Rabi model with a Kerr term: second level of a sector

A doublet (σz = ±1, σ₊ = σ₋† = |↑⟩⟨↓|) couples to an untruncated oscillator a. In units of a's quantum,
H = a†a + σz + 0.05a†²a² + 0.8(a + a†)(σ₊ + σ₋).
Enclose the second-lowest eigenvalue E among the states that H connects to |0,↓⟩ (no quanta).

Bounds, which may include a small safety margin, are rounded outwards (lower ones down, upper ones up). Gaps and percentage errors come from the printed numbers.

aσ₊ annihilates |0,↓⟩, and a†σ₊ and a†σ₋ alternately generate |0,↓⟩, |1,↑⟩, |2,↓⟩, |3,↑⟩, |4,↓⟩, …. In this chain d(n) = ⟨n|H|n⟩ and β(n) = ⟨n−1|H|n⟩², counting sites from 0.
|2j,↓⟩: d(2j) = 2j − 1 + 0.05(2j)(2j−1) = 0.2j² + 1.9j − 1, β(2j) = 0.64(2j).
|2j+1,↑⟩: d(2j+1) = (2j+1) + 1 + 0.05(2j+1)(2j) = 0.2j² + 2.1j + 2, β(2j+1) = 0.64(2j+1).
Thus d = −1, 2, 1.1, 4.3, 3.6, 7, 6.5, 10.1, … and β = 0, 0.64, 1.28, 1.92, 2.56, 3.2, 3.84, 4.48, ….

For any weight q > 0, a link can lower the energy by at most qψ(n)² + (β/q)ψ(n−1)², by a completed square. So H ≥ diag R, with R(n) = d(n) − q(n) − β(n+1)/q(n+1) and q(0) = 0. For the tail, q(2j) = 0.625(2j) and q(2j+1) = 0.625(2j+1) give
R(2j) = 0.2j² + 1.9j − 1 − 0.625(2j) − 1.024 = 0.2j² + 0.65j − 2.024,
R(2j+1) = 0.2j² + 2.1j + 2 − 0.625(2j+1) − 1.024 = 0.2j² + 0.85j + 0.351.
Beyond site 6, R(n) ≥ R(8) = 3.776 ≥ x = 0.04, so there the pivots of H − x, eliminated inwards by p(n) = d(n) − x − β(n+1)/p(n+1), are at least q(n). From q(7) = 4.375, rounding down:
p(6): 6.46 − 4.48/4.375 → 5.436
p(5): 6.96 − 3.84/5.436 → 6.253
p(4): 3.56 − 3.2/6.253 → 3.048
p(3): 4.26 − 2.56/3.048 → 3.42
p(2): 1.06 − 1.92/3.42 → 0.498
p(1): 1.96 − 1.28/0.498 → −0.611
p(0): −1.04 + 0.64/0.611 → 0.007
With one negative pivot, Sylvester's law of inertia allows at most one level below x, so E ≥ 0.04.

Cutting the chain after site 6 can only raise each level (Ritz). At x = 0.042, rounding up:
p(6): 6.458 → 6.458
p(5): 6.958 − 3.84/6.458 → 6.364
p(4): 3.558 − 3.2/6.364 → 3.056
p(3): 4.258 − 2.56/3.056 → 3.421
p(2): 1.058 − 1.92/3.421 → 0.497
p(1): 1.958 − 1.28/0.497 → −0.617
p(0): −1.042 + 0.64/0.617 → −0.004
Two are negative, so E < 0.042.

Likewise, with more digits and enough sites to converge, for levels 1 to 3:
level | uncoupled | lower | upper
1 | −1 | −1.2468 | −1.2467
2 | 1.1 | 0.0412 | 0.0413
3 | 2 | 1.9067 | 1.9068
Levels 1 and 2 stay at least 1.28 apart.

Levels 1 to 3 have the mean spacing D ≈ 1.58. Each row is a separate certificate, whose pivots keep more digits than the worked ones.
last site kept | lower (pivots) | upper (chain cut there) | gap/D | time
1 | −1.18 (tail) | 2.21 | 2.1 | 6 ms
2 | −0.32 | 0.46 | 0.49 | 4 ms
4 | 0.022 | 0.054 | 0.020 | 3 ms
5 | 0.0402 | 0.0426 | 0.0015 | 3 ms
7 | 0.041211 | 0.041225 | 8.9e-6 | 3 ms
9 | 0.041218207 | 0.041218234 | 1.7e-8 | 3 ms
(tail): set by the least R further out.

The uncertified eigenvector's largest weights are 66% on |2,↓⟩, 13% on |1,↑⟩ and 11% on |3,↑⟩, with ⟨a†a⟩ ≈ 1.90 and ⟨σz⟩ ≈ −0.525. Second-order perturbation theory about site 2 gives 1.1 − 1.28/0.9 − 1.92/3.2 ≈ −0.922, which is too low by 61% of D.